Casimir inequalities for a spin-(3/2, ½, 3/2, 1) Heisenberg branched chain with four sites and one pendant spin per cell

Each cell n ∈ ℤ has spins aₙ, bₙ, cₙ and dₙ of lengths 3/2, ½, 3/2 and 1 (ħ = 1), and

H = Σₙ [aₙ·bₙ + aₙ·cₙ + cₙ·aₙ₊₁ + bₙ·dₙ].

Bound the ground-state energy per cell, e, in exact rationals by adding angular momenta.

Bounds and percentage ranges are rounded outwards (lower ends down, upper ends up), but a fraction's decimal after ≈ is rounded to the nearest. The gap and percentages come from the printed bounds.

Averaged over n, let x = ⟨aₙ·bₙ⟩, y = ⟨aₙ·cₙ + cₙ·aₙ₊₁⟩/2 and z = ⟨bₙ·dₙ⟩, so that e = x + 2y + z. A block here is two groups of spins, with one coupling inside each and one between them. The pairs in a group of total length A add up to [A(A + 1) − Σs(s + 1)]/2, and groups of lengths A ≥ B have a scalar product in [−B(A + 1), AB]. A block's lowest level, averaged over its images under the lattice's symmetries, is a linear inequality on the means, and a linear program combines these.

Single bonds give x ≥ −5/4, y ≥ −15/4 and z ≥ −1, so e ≥ −5/4 − 15/2 − 1 = −39/4 = −9.75.

Blocks of three spins:
- b₁·(a₁ + d₁) ≥ −½×(5/2 + 1), so x + z ≥ −7/4 (the last optimum had −9/4).
- c₁·(a₁ + a₂) ≥ −3/2×(3 + 1), so y ≥ −3 (was −15/4).
Then e = (x + z) + 2y ≥ −7/4 − 6 = −31/4 = −7.75. An optimal point is x = −5/4, y = −3, z = −1/2. Such blocks of four, five or six gain nothing in x, y and z alone.

All two-group blocks of up to six among seven consecutive spins (ordered a₁, b₁, c₁, d₁, a₂, …), with 18 unknowns, stay at −31/4.

From above, take products of blocks in which two groups at full length are coupled to their least total spin. The projection theorem gives the moments, and a bond between blocks has their product. Periods of 1 and 2 cells were searched.
- Single spins, repeated every cell: point a₁, d₁ up and b₁, c₁ down. Then x = −3/4, y = −9/4 and z = −1/2, so e ≤ −23/4 = −5.75.
- Pairs: nothing lower was found.
- Up to five spins, repeated every two cells: couple a₁ + d₁ (spin 5/2) with b₁ to total spin 2, pointing up, so that ⟨a₁·b₁⟩ = −21/20, ⟨b₁·d₁⟩ = −7/10, ⟨aᶻ₁⟩ = 7/5, ⟨dᶻ₁⟩ = 14/15 and ⟨bᶻ₁⟩ = −1/3; couple c₁ + b₂ + c₂ (spin 7/2) with a₂ to total spin 2, pointing down, so that, for example, ⟨a₂·b₂⟩ = −27/28, ⟨c₁·a₂⟩ = −81/28, ⟨bᶻ₂⟩ = −3/7, ⟨cᶻ₁⟩ = −9/7 and ⟨aᶻ₂⟩ = 1; point d₂ up. Then x = (−21/20 − 27/28)/2 = −141/140, y = (−2×9/5 − 2×81/28)/4 = −657/280 and z = (−7/10 − 3/7)/2 = −79/140, so e ≤ −877/140 ≈ −6.2643.

Numerically, locally translation-invariant density matrices on 7 spins certify e ≥ −7.417 (2 s for the best cluster tried), and a matrix-product state of bond dimension 32 certifies e ≤ −7.159 (1 s). The gap between the rational bounds −31/4 and −877/140 is 1.49, about 21% of |e| ≈ 7.159. By the numerical bounds, the rational lower bound's own error is 22 to 40% of that gap.

The matrix-product state has x = −0.798, y = −2.765 and z = −0.832 (uncertified). Its excess over −31/4, which includes its own error, is the sum of each inequality's slack times its multiplier:

inequality | slack | multiplier | product
x + z ≥ −7/4 | 0.120 | 1 | 0.120
y ≥ −3 | 0.235 | 2 | 0.470

These products, from the rounded means, add up to 0.590.